An acceptor in a cubic valence band under uniaxial strain

The Luttinger parameters are γ₁ = 1, γ₂ = 0.3 and γ₃ = 0.1. With spin-3/2 matrices J, in effective atomic units, H = 0.875p² − 0.3Σ_a p_a²J_a² − 0.1Σ_(a<b) p_ap_b(J_aJ_b + J_bJ_a) + 0.25J_z² − 1/r. Enclose E, the lowest level with F_z = L_z + J_z ≡ 3/2 mod 4 and odd parity, in the 3D continuum.

Bounds, including intermediate ones, are rounded outwards (lower ones down, upper ones up); even an exact value may get a small safety margin. Gaps and percentages come from the printed numbers.

The bands' inverse masses are 0.4 and 1.6 along [001], and 0.8 and 1.2 along [111]. At p = 0 the states J_z = 3/2, 1/2, −1/2, −3/2 have energies 0.5625, 0.0625, 0.0625 and 0.5625, so the lowest edge is E₀ = 0.0625. The kinetic energy is ½p·Gp for a 12×12 matrix G, whose symmetric choice has eigenvalues 0.2315 (×4), 0.7 (×2), 1.468 (×4) and 1.9 (×2). The momenta commute, so 0.2iε_abc J_c can be added to G_ab for free, which makes them 0.4 (×6), 1.2 (×4) and 2.4 (×2).

The kinetic energy is at least 0.1995p², and the sector's lowest Coulomb level has n = 2, so E ≥ −1/(2·0.399·2²) + 0.0625 ≥ −0.2508. From above, the trial function r e^(−λr) with nℓ, m, spin = 2p, 1, 1/2 has ⟨H⟩ = 0.44λ² − 0.5λ + 0.0625, and λ = 0.57 gives E ≤ −0.0795.

To prove E ≥ ε, show that H − ε has no negative eigenvalue. For a share t of the kinetic energy, write H − ε = [t(p² + λ²)/2 − 1/r] + W. The bracket is diagonal in the Sturmians, which are Coulomb functions with the common exponent λ and ⟨1/r⟩ = 1. Its entries are tλn − 1, with n = radial nodes + ℓ + 1, so only the first few are negative. W is a sum of squares ‖Xψ‖². Projecting each Xψ on a few Sturmians can only lower it, and leaves a finite matrix (Bazley–Fox).

Now every square is projected on n ≤ N + 1 and ℓ ≤ max ℓ + 1. The upper bound is Rayleigh–Ritz's on n ≤ N, with its own λ, and both are checked in interval arithmetic.
N | max ℓ | functions | λ | t | lower | upper | gap/binding | seconds, given λ
2 | 1 | 3 | 1 | 0.38 | −0.129 | −0.080 | 0.31 | 0.08
3 | 2 | 6 | 0.95 | 0.38 | −0.110 | −0.082 | 0.17 | 0.1
4 | 3 | 16 | 0.95 | 0.36 | −0.1000 | −0.0953 | 0.029 | 0.08
6 | 5 | 47 | 1.2 | 0.22 | −0.09790 | −0.09734 | 0.0035 | 0.1
8 | 6 | 89 | 1.2 | 0.22 | −0.097647 | −0.097471 | 0.0011 | 0.1
11 | 7 | 212 | 1.5 | 0.14 | −0.097569 | −0.0975462 | 1.4e-4 | 0.2
15 | 8 | 356 | 1.5 | 0.14 | −0.0975565 | −0.0975496 | 4.3e-5 | 0.6
19 | 9 | 690 | 2 | 0.08 | −0.09755332 | −0.09755253 | 4.9e-6 | 2
The binding energy obeys 0.16005253 ≤ E₀ − E ≤ 0.16005332, and relative gaps use its lower end. The earlier lower bound falls short of the best upper one by 95.7% (G's least eigenvalue).

At N = 11 and ε = −0.097569, W = ½p·(G − 0.14)p + diag(0.502569, 0.002569, 0.002569, 0.502569).

Keeping only the lowest angular momenta, at N = 11 and the same λ, with t searched afresh:
max ℓ | its weight in ψ at N = 19 (uncertified) | lower | upper
1 | 0.9567 | −0.141 | −0.082
3 | 0.0414 | −0.0988 | −0.09674
5 | 0.0017 | −0.097634 | −0.097493

The best Ritz function's moments (uncertified), with the first trial's in brackets, are ⟨1/r⟩ ≈ 0.335 (0.285), ⟨r⟩ ≈ 3.80 (4.39), ⟨p²⟩ ≈ 0.482 (0.325), ⟨J_z⟩ ≈ 0.474 (0.500) and ⟨J_z²⟩ ≈ 0.281 (0.250).

Varying the coefficient of J_z²:
coefficient of J_z² | E₀ | binding at least | at most
0 | 0 | 0.20179 | 0.20181
0.125 | 0.03125 | 0.16595 | 0.16597
0.25 | 0.0625 | 0.16005 | 0.16006
0.5 | 0.125 | 0.15547 | 0.15548
1 | 0.25 | 0.15238 | 0.15239

The sector's lowest level of H + gJ_z² is concave in g, and its slope is the mean ⟨J_z²⟩. So the chords between lower bounds at ±g and E ≤ −0.09755253 enclose that mean.
g | lower at g | lower at −g | mean ≥ | ≤
0.07 | −0.07824956 | −0.11771809 | 0.275 | 0.289
0.007 | −0.09559256 | −0.09952235 | 0.2799 | 0.2815
0.0008 | −0.09732883 | −0.09777793 | 0.2796 | 0.2818